Four estimates tested against bounds for the quantum Fredrickson–Andersen model on an open chain of four sites

The bonds ⟨ij⟩ are 1–2, 2–3, 3–4. Each site is 0 or 1 (excited, at energy δ), and at least one is excited. A site flips with amplitude −g times its number of excited neighbours. On which side of the lowest eigenvalue E₀ do the usual estimates from three moments of a state φ fall?
  (a) g = 1 on sites 1, 4 and 2 elsewhere; δ = 1; φ is built from a configuration of lowest energy
  (b) g = 1; δ = 2; φ is spread over all configurations

Bounds are rounded outwards (lower ones down, upper ones up), while estimates and Ritz values are rounded to the nearest. Percentages come from the rounded numbers as printed.

(a) No off-diagonal element is positive, so by Perron–Frobenius some ground state is nonnegative and has every symmetry. Up to the site permutation (1 4)(2 3), the amplitudes (with their weights) are ψ₁ on 1000 (2), ψ₂ on 0100 (2), ψ₃ on 1100 (2), ψ₄ on 1010 (2), ψ₅ on 1001 (1), ψ₆ on 0110 (1), ψ₇ on 1110 (2), ψ₈ on 1101 (2), ψ₉ on 1111 (1). The weight w counts the configurations that share an amplitude. H is symmetric for the squared norm Σ wψ², and ⟨H⟩ = Σ wψ(Hψ)/Σ wψ². On the amplitudes, H acts as
  (Hψ)₁ = ψ₁ − 2ψ₃
  (Hψ)₂ = ψ₂ − ψ₃ − 2ψ₆
  (Hψ)₃ = −2ψ₁ − ψ₂ + 2ψ₃ − 2ψ₇
  (Hψ)₄ = 2ψ₄ − 4ψ₇ − ψ₈
  (Hψ)₅ = 2ψ₅ − 4ψ₈
  (Hψ)₆ = −4ψ₂ + 2ψ₆ − 2ψ₇
  (Hψ)₇ = −2ψ₃ − 4ψ₄ − ψ₆ + 3ψ₇ − ψ₉
  (Hψ)₈ = −ψ₄ − 2ψ₅ + 3ψ₈ − 4ψ₉
  (Hψ)₉ = −2ψ₇ − 8ψ₈ + 4ψ₉

φ = (1, 0, 0, 0, 0, 0, 0, 0, 0) has Hφ = (1, 0, −2, 0, 0, 0, 0, 0, 0) and H²φ = (5, 2, −6, 0, 0, 0, 4, 0, 0). Its means of H, H² and H³ are 2/2, 10/2, 34/2, so its energy is η = 1, with variance σ² = 4 and third central moment κ = 4. In the span of φ and Hφ, the Ritz values are η + y ± √(y² + σ²) with y = κ/(2σ²), here 3/2 ± √(1/4 + 4) ≈ −0.562, 3.562, and φ's squared overlap with the lower state is p = [1 + y/√(y² + σ²)]/2 ≈ 0.621.

For any positive ψ, the lowest level is a weighted average of the entry-by-entry ratios Hψ/ψ, as the overlap of ψ with that nonnegative ground state shows. So the least ratio is a lower bound (Barta), while ⟨H⟩ is an upper bound. ψ = (7, 13, 17, 33, 34, 22, 36, 49, 59) gives Hψ = (−27, −48, −65, −127, −128, −80, −139, −190, −228), with ratios of about −3.86, −3.69, −3.82, −3.85, −3.76, −3.64, −3.86, −3.88, −3.86. The least gives E₀ ≥ −190/49 ≥ −3.8776, and ⟨H⟩ = (−378 − 1248 − 2210 − 8382 − 4352 − 1760 − 10008 − 18620 − 13452)/(98 + 338 + 578 + 2178 + 1156 + 484 + 2592 + 4802 + 3481) ≤ −3.8460.

Hence −3.8776 ≤ E₀ ≤ −3.8460, a gap of 0.65% of the trial energy's depth below the best unsymmetrized configuration (at 1). Numerically (uncertified) E₀ ≈ −3.8470, so the lower bound has 97% of the slack.

Set against that enclosure, the estimates from φ (with the Ritz values and p unrounded) are
  Weinstein, η − σ: −1.000, above E₀
  Temple, η − σ²/(β − η) with the upper Ritz value for β: −0.562, above E₀
  Davidson, which multiplies the lower Ritz value's gain on η by 2 − p: −1.153, above E₀
  connected moments, η − σ⁴/κ: −3.000, above E₀
Temple's formula has returned the lower Ritz value, an upper bound: it needs a β that is at most the second level. Weinstein's interval η ± σ always holds some level, but here not the lowest.

(b) Now
  (Hψ)₁ = 2ψ₁ − ψ₃
  (Hψ)₂ = 2ψ₂ − ψ₃ − ψ₆
  (Hψ)₃ = −ψ₁ − ψ₂ + 4ψ₃ − ψ₇
  (Hψ)₄ = 4ψ₄ − 2ψ₇ − ψ₈
  (Hψ)₅ = 4ψ₅ − 2ψ₈
  (Hψ)₆ = −2ψ₂ + 4ψ₆ − 2ψ₇
  (Hψ)₇ = −ψ₃ − 2ψ₄ − ψ₆ + 6ψ₇ − ψ₉
  (Hψ)₈ = −ψ₄ − ψ₅ + 6ψ₈ − 2ψ₉
  (Hψ)₉ = −2ψ₇ − 4ψ₈ + 8ψ₉

φ = (1, 1, 1, 1, 1, 1, 1, 1, 1) has Hφ = (1, 0, 1, 1, 2, 0, 1, 2, 2) and H²φ = (1, −1, 2, 0, 4, −2, 1, 5, 6). Its means of H, H² and H³ are 16/15, 24/15, 48/15, so η = 16/15, with σ² = 104/225 and κ = 1712/3375. The Ritz values are 21/13 ± √(11449/38025 + 104/225) ≈ 0.742, 2.489, and p ≈ 0.814.

ψ = (17, 43, 23, 12, 4, 36, 17, 6, 8) gives Hψ = (11, 27, 15, 8, 4, 24, 11, 4, 6), with ratios of about 0.65, 0.63, 0.65, 0.67, 1, 0.67, 0.65, 0.67, 0.75. The least gives E₀ ≥ 27/43 ≥ 0.6279, and ⟨H⟩ = (374 + 2322 + 690 + 192 + 16 + 864 + 374 + 48 + 48)/(578 + 3698 + 1058 + 288 + 16 + 1296 + 578 + 72 + 64) = 154/239 ≤ 0.6444.

Hence 0.6279 ≤ E₀ ≤ 0.6444, a gap of 1.2% of the trial energy's depth below the best unsymmetrized configuration (at 2). Numerically E₀ ≈ 0.6441, so the lower bound has 98% of the slack.

Set against that enclosure, the estimates from φ (with the Ritz values and p unrounded) are
  Weinstein: 0.387, below E₀
  Temple: 0.742, above E₀
  Davidson: 0.681, above E₀
  connected moments: 0.645, above E₀